The first gap of a non-separable two-dimensional optical lattice, without searching the zone

An atom in the infinite continuum has H = −(∂x² + ∂y²) + V, of period 2π in each coordinate, with

V = −2 C₁ − 2 C₂ + 0.6 C₃ − 0.3 C₄
C₁ = cos x
C₂ = cos y
C₃ = cos 2x cos y
C₄ = cos 3x cos y

All quantities are dimensionless, and Eₙ(k) is the nth Bloch level. Bound Δ = min E₂(k) − max E₁(k).

Bounds are rounded outwards (lower ones down, upper ones up). Percentages and bounds on Δ come from the printed numbers.

First compare with separable potentials. For factors in [−1, 1], a product falls short of 1 by at most the sum of their shortfalls, and is at most the mean of their squares. Both bounds are exact at the origin:

−1 + cos 2x + cos y ≤ C₃ ≤ 1/2 + (1/4) cos 4x + (1/4) cos 2y
−1 + cos 3x + cos y ≤ C₄ ≤ 1/2 + (1/4) cos 6x + (1/4) cos 2y
V ≥ V₋ = −0.75 − 2 cos x + 0.6 cos 2x − 0.075 cos 6x − 1.4 cos y − 0.075 cos 2y
V ≤ V₊ = 0.6 − 2 cos x − 0.3 cos 3x + 0.15 cos 4x − 2.3 cos y + 0.15 cos 2y

Their bands are sums of one-dimensional bands, whose edges are periodic or antiperiodic levels. Leaving out the constants:

axis | V₋: band 1 starts above | V₋: band 2 starts above | V₊: band 1 ends below
x | −0.916 | 0.337 | −1.092
y | −0.659 | 0.654 | −1.241

So E₁ ≤ 0.6 − 1.092 − 1.241 = −1.733 and, exciting along x, E₂ ≥ −0.75 + 0.337 − 0.659 = −1.072. That proves Δ ≥ 0.661.

Next put walls at x, y = ±π. Every Bloch state is allowed by free (Neumann) walls, and every state within hard (Dirichlet) walls obeys any Bloch condition. So at all k, E₂ is at least the second free level N₂, and E₁ at most the first hard level D₁. The box's states separate by parity. Term by term V ≥ −(2×1 + 2×1 + 0.6×1 + 0.3×1) = −4.9, and subdividing the cell proves V ≥ v = −3.71.

The factor cosⁿ(x/2) vanishes on the walls, and has ⟨−∂x²⟩ = n²/(8n − 4) and ⟨cos hx⟩ = n!²/[(n − h)!(n + h)!]. The product with n = 3 and 3 has kinetic energy 9/20 + 9/20, and ⟨C₁⟩ = 3/4, ⟨C₂⟩ = 3/4, ⟨C₃⟩ = 9/40 and ⟨C₄⟩ = 3/80. So D₁ ≤ −1.976, which with the bound from V₋ gives Δ ≥ 0.904.

N₂ is the least of the second all-even free level and the other parities' lowest ones. To see how one is bounded, take the lowest that is odd only in x.

function | kinetic energy t | mean square
f₁ = sin(x/2) | 0.25 | 1/2
f₂ = sin(x/2) cos y | 1.25 | 1/4
f₃ = sin(3x/2) | 2.25 | 1/2
f₄ = sin(3x/2) cos y | 3.25 | 1/4
f₅ = sin(x/2) cos 2y | 4.25 | 1/4
f₆ = sin(5x/2) | 6.25 | 1/2
f₇ = sin(3x/2) cos 2y | 6.25 | 1/4
f₈ = sin(5x/2) cos y | 7.25 | 1/4
f₉ = sin(5x/2) cos 2y | 10.25 | 1/4
f₁₀ = sin(7x/2) | 12.25 | 1/2
f₁₁ = sin(7x/2) cos y | 13.25 | 1/4
f₁₂ = sin(7x/2) cos 2y | 16.25 | 1/4

C₁f₁ = −(1/2) f₁ + (1/2) f₃
C₂f₁ = f₂
C₃f₁ = −(1/2) f₄ + (1/2) f₈
C₄f₁ = −(1/2) f₈ + (1/2) f₁₁
Vf₁ = f₁ − 2 f₂ − f₃ − 0.3 f₄ + 0.45 f₈ − 0.15 f₁₁
C₁f₂ = −(1/2) f₂ + (1/2) f₄
C₂f₂ = (1/2) f₁ + (1/2) f₅
C₃f₂ = −(1/4) f₃ + (1/4) f₆ − (1/4) f₇ + (1/4) f₉
C₄f₂ = −(1/4) f₆ − (1/4) f₉ + (1/4) f₁₀ + (1/4) f₁₂
Vf₂ = −f₁ + f₂ − 0.15 f₃ − f₄ − f₅ + 0.225 f₆ − 0.15 f₇ + 0.225 f₉ − 0.075 f₁₀ − 0.075 f₁₂

Orthogonal to f₁ and f₂, H ≥ t + v ≥ 2.25 − 3.71 = −1.46. So E = −1.99 is a lower bound if the Schur complement of H − E on f₁ and f₂ is nonnegative. Each other function lowers that by at most the product of its couplings over t + v − E, which leaves 1/2 × [[a, b], [b, c]], with
a = 3.24 − 1/0.53 − 0.045/1.53 − 0.10125/5.53 − 0.01125/11.53 ≥ 1.304
c = 2.12 − 0.0225/0.53 − 0.5/1.53 − 0.5/2.53 − 0.061875/4.53 − 0.0253125/8.53 − 0.005625/10.53 − 0.0028125/14.53 ≥ 1.535
|b| = |−1 − 0.15/0.53 − 0.15/1.53| ≤ 1.382
As a > 0 and ac ≥ b², this level is at least −1.99. That is no better than the −1.072 from V₋.

In large bases of sines and cosines, Ritz's method and a Schur complement, with V ≥ −3.71 on the omitted functions, give:

walls | first function | its energy | lowest level | second level
free | 1 | 0 | [−2.029, −2.028] | [0.511, 0.512]
free | sin(y/2) | 1.25 | [−0.470, −0.469] | –
free | sin(x/2) | 1.25 | [−0.62353, −0.62352] | –
free | sin(x/2) sin(y/2) | 2.5 | [1.123, 1.124] | –
hard | cos(x/2) cos(y/2) | −1.5 | [−2.01403, −2.01402] | –

So N₂ ≥ −0.62353, from the sin(x/2) level, D₁ ≤ −2.01402, and Δ ≥ 1.39049. Conversely, E₂ ≤ −0.62352 at k = (1/2, 0) and E₁ ≥ −2.01403 at (1/2, 1/2), so Δ ≤ 1.39051. Reflected in the walls, a box's states are Bloch states, and here the walls lose nothing within the precision. Smaller bases, with at least one function for each level, fall short of that upper bound on Δ as follows.

kinetic energy up to | free functions | N₂ ≥ | D₁ ≤ | Δ ≥ | relative shortfall | time
1 | 6 | −3.02 | −1.49 | −1.53 | 210% | 34 ms
2.5 | 13 | −1.72 | −1.97 | 0.25 | 82% | 0.1 s
5 | 22 | −0.682 | −2.000 | 1.318 | 5.2% | 68 ms
10 | 39 | −0.6240 | −2.0134 | 1.3894 | 0.080% | 32 ms
20 | 71 | −0.62355 | −2.01397 | 1.39042 | 0.0065% | 43 ms

Moving one pair of walls to 0 and 2π gives N₂ ≥ −2.021 and D₁ ≤ −0.619 for x; N₂ ≥ −2.022 and D₁ ≤ −0.463 for y. Each of these fails to separate the bands.